Intermediate Hamiltonians for an ion with a frozen exponential core

In the continuum in three dimensions, H = −½∇² + V(r) in atomic units, with V(r) = −6/r − 2(1/r + 6)e^(−12r). Bound the lowest level E with ℓ = 2 and with ℓ = 3, by splitting off a solvable Coulomb Hamiltonian H₀ and projecting the rest on N functions. Errors, in brackets, are relative to the binding energy.

Bounds are rounded outwards (lower ones down, upper ones up), and the Sturmians' κ and Z in the safe direction. Errors come from the printed numbers.

Write H = H₀ + W with W > 0. By Cauchy–Schwarz, W ≥ Σ|i⟩(B⁻¹)ᵢⱼ⟨j| for any N functions, where Bᵢⱼ = ⟨i|1/W|j⟩. Bazley takes H₀'s lowest eigenstates, so the levels are bounded below by those of an N×N matrix, but capped at the first level of H₀ that is left out. Ritz's upper bound uses ⟨i|W|j⟩ in place of B⁻¹. Integrals and eigenvalues are enclosed in interval arithmetic, and errors are measured from the middle of a validated node count's interval. The tables give that matrix's lowest eigenvalue, the cap, and the resulting bounds.

For ℓ = 2, −2.00107433 < E < −2.00107432, and the next level is between −1.1257 and −1.1256. The base potential −8/r leaves W = 2/r + (−2/r − 12)e^(−12r). H₀'s levels begin −32/9, −2 and −1.28, and its first two reduced radial functions are r³e^(−8r/3) and (1 − 2r/3)r³e^(−2r). In the first, ⟨1/W⟩ ≈ 0.656455, whose inverse 1.52333 replaces ⟨W⟩ = 111261648/62748517 ≈ 1.77314. For N = 2, with normalized functions, B ≈ [[0.6564551, −0.2113137], [−0.2113137, 1.312604]] and B⁻¹ ≈ [[1.60659, 0.258642], [0.258642, 0.803483]].
N | matrix's lowest | cap | lower | Ritz | lower, next level
1 | −2.0322 | −2 | −2.033 (1.6%) | −1.78 (11%) | −2.00 (78%)
2 | −2.0293 | −1.28 | −2.030 (1.4%) | −1.976 (1.3%) | −1.28 (14%)
3 | −2.0249 | −8/9 | −2.025 (1.2%) | −1.985 (0.80%) | −1.144 (1.6%)
4 | −2.0227 | −32/49 | −2.023 (1.1%) | −1.988 (0.65%) | −1.143 (1.5%)
6 | −2.0207 | −32/81 | −2.021 (1.0%) | −1.991 (0.50%) | −1.141 (1.4%)

The deeper base −18/r, tuned for N = 6, has the levels −18, −81/8 and −6.48. In its lowest state, ⟨1/W⟩ ≈ 0.0487073, whose inverse 20.5308 replaces ⟨W⟩ = 763/32 ≈ 23.8438. For N = 2, with normalized functions, B ≈ [[0.0487073, −0.0156086], [−0.0156086, 0.0972572]] and B⁻¹ ≈ [[21.6439, 3.47359], [3.47359, 10.8395]].
N | matrix's lowest | cap | lower | Ritz | lower, next level
1 | 2.531 | −81/8 | −10.13 (406%) | 5.85 (392%) | −10.13 (800%)
2 | −1.591 | −6.48 | −6.48 (224%) | −1.38 (31%) | −6.48 (476%)
3 | −1.9825 | −4.5 | −4.50 (125%) | −1.967 (1.7%) | −4.50 (300%)
4 | −2.0011621 | −162/49 | −3.31 (65%) | −2.00061 (0.023%) | −3.31 (194%)
6 | −2.001264 | −2 | −2.00127 (0.0098%) | −2.00083 (0.012%) | −2.00 (78%)
The cap sets the lower bound on E at N = 1, 2, 3 and 4.

Bound Coulomb states are not complete, but the Sturmians Sₙ, which are r³ e^(−κr) times Laguerre polynomials orthonormal in the weight 1/r, are. With a base −Z/r, they make H₀ + ½κ² diagonal, with entries κ(n + 3) − Z for n = 0, 1, …. Projecting W on Sₙ/r then proves E ≥ −½κ² if that diagonal plus B⁻¹ is positive, and no omitted entry is negative. Any Z ≥ 8 keeps W positive, and Z is taken about as large as the omitted entries allow. The Ritz column uses its own κ, at which −½κ² is its result, with a safety margin of 0.00002%. For N = 1, κ = 2.000568 and Z = 8 give the entries −1.998296 and 0.002272, and B⁻¹ ≈ 1.99829698 lifts the first to 9.8×10⁻⁷. For N = 2, κ = 2.000548 and Z = 10 give the entries −3.998356, −1.997808 and 0.00274. Then B ≈ [[0.250102504, 0.000181937431], [0.000181937431, 0.250330391]], and the sum [[6.722×10⁻⁶, −0.002906], [−0.002906, 1.997]] has determinant 5.0×10⁻⁶.
N | κ | Z | lower | Sturmian Ritz | time
1 | 2.000568 | 8 | −2.001137 (0.0031%) | −2.001058 (0.00082%) | 50 ms
2 | 2.000548 | 10 | −2.001097 (0.0011%) | −2.001061 (0.00067%) | 0.1 s
3 | 2.0005419 | 12 | −2.0010840 (0.00048%) | −2.001063 (0.00057%) | 0.2 s
From below, one Sturmian beats the best result with six bound states.

For ℓ = 3, −1.12500809 < E < −1.12500808, and the next level is between −0.72001 and −0.72000. With the base −8/r, H₀'s levels begin −2, −1.28 and −8/9, and its first two reduced radial functions are r⁴e^(−2r) and (1 − 2r/5)r⁴e^(−8r/5). In the first, ⟨1/W⟩ ≈ 1.125005, whose inverse 0.888885 replaces ⟨W⟩ = 16383/16384 ≈ 0.999939. For N = 2, with normalized functions, B ≈ [[1.125005, −0.3322568], [−0.3322568, 1.968754]] and B⁻¹ ≈ [[0.935513, 0.157882], [0.157882, 0.534580]].
N | matrix's lowest | cap | lower | Ritz | lower, next level
1 | −1.1111 | −1.28 | −1.28 (14%) | −1.00 (11%) | −1.280 (78%)
2 | −1.129403 | −8/9 | −1.1295 (0.40%) | −1.1193 (0.51%) | −0.889 (23%)
3 | −1.1288002 | −32/49 | −1.1289 (0.35%) | −1.1216 (0.30%) | −0.7234 (0.47%)
4 | −1.12839 | −0.5 | −1.1284 (0.30%) | −1.1224 (0.23%) | −0.7233 (0.46%)
6 | −1.12797 | −0.32 | −1.1280 (0.27%) | −1.1231 (0.17%) | −0.7230 (0.42%)
The cap sets the lower bound on E at N = 1.

The deeper base −15/r, tuned for N = 6, has the levels −225/32, −4.5 and −25/8. In its lowest state, ⟨1/W⟩ ≈ 0.1333419, whose inverse 7.49952 replaces ⟨W⟩ ≈ 8.43439. For N = 2, with normalized functions, B ≈ [[0.133342, −0.0393722], [−0.0393722, 0.233339]] and B⁻¹ ≈ [[7.89275, 1.33177], [1.33177, 4.51033]].
N | matrix's lowest | cap | lower | Ritz | lower, next level
1 | 0.468 | −4.5 | −4.50 (300%) | 1.41 (225%) | −4.50 (525%)
2 | −0.962 | −25/8 | −3.13 (178%) | −0.88 (22%) | −3.13 (335%)
3 | −1.11713 | −225/98 | −2.30 (104%) | −1.111 (1.2%) | −2.30 (219%)
4 | −1.1249778 | −225/128 | −1.76 (56%) | −1.12488 (0.011%) | −1.76 (144%)
6 | −1.1250209 | −9/8 | −1.125021 (0.0011%) | −1.124989 (0.0017%) | −1.125 (56%)
The cap sets the lower bound on E at N = 1, 2, 3 and 4.

With Sturmians, the entries are κ(n + 4) − Z. For N = 1, κ = 1.6 and Z = 8 give the entries −1.6 and 0, and B⁻¹ ≈ 1.99997 lifts the first to 0.40. For N = 2, κ = 1.500005443 and Z = 9 give the entries −2.999978228, −1.499972785 and 0.000032658. Then B ≈ [[0.3333357523328, 5.35093658×10⁻⁶], [5.35093658×10⁻⁶, 0.3333452791210]], and the sum [[1.936×10⁻⁹, −0.00004816], [−0.00004816, 1.500]] has determinant 5.8×10⁻¹⁰.
N | κ | Z | lower | Sturmian Ritz | time
1 | 1.6 | 8 | −1.28 (14%) | −1.12500783 (0.000023%) | 40 ms
2 | 1.500005443 | 9 | −1.125008165 (7.1×10⁻⁶%) | −1.12500783 (0.000023%) | 0.1 s
From below, two Sturmians beat the best result with six bound states.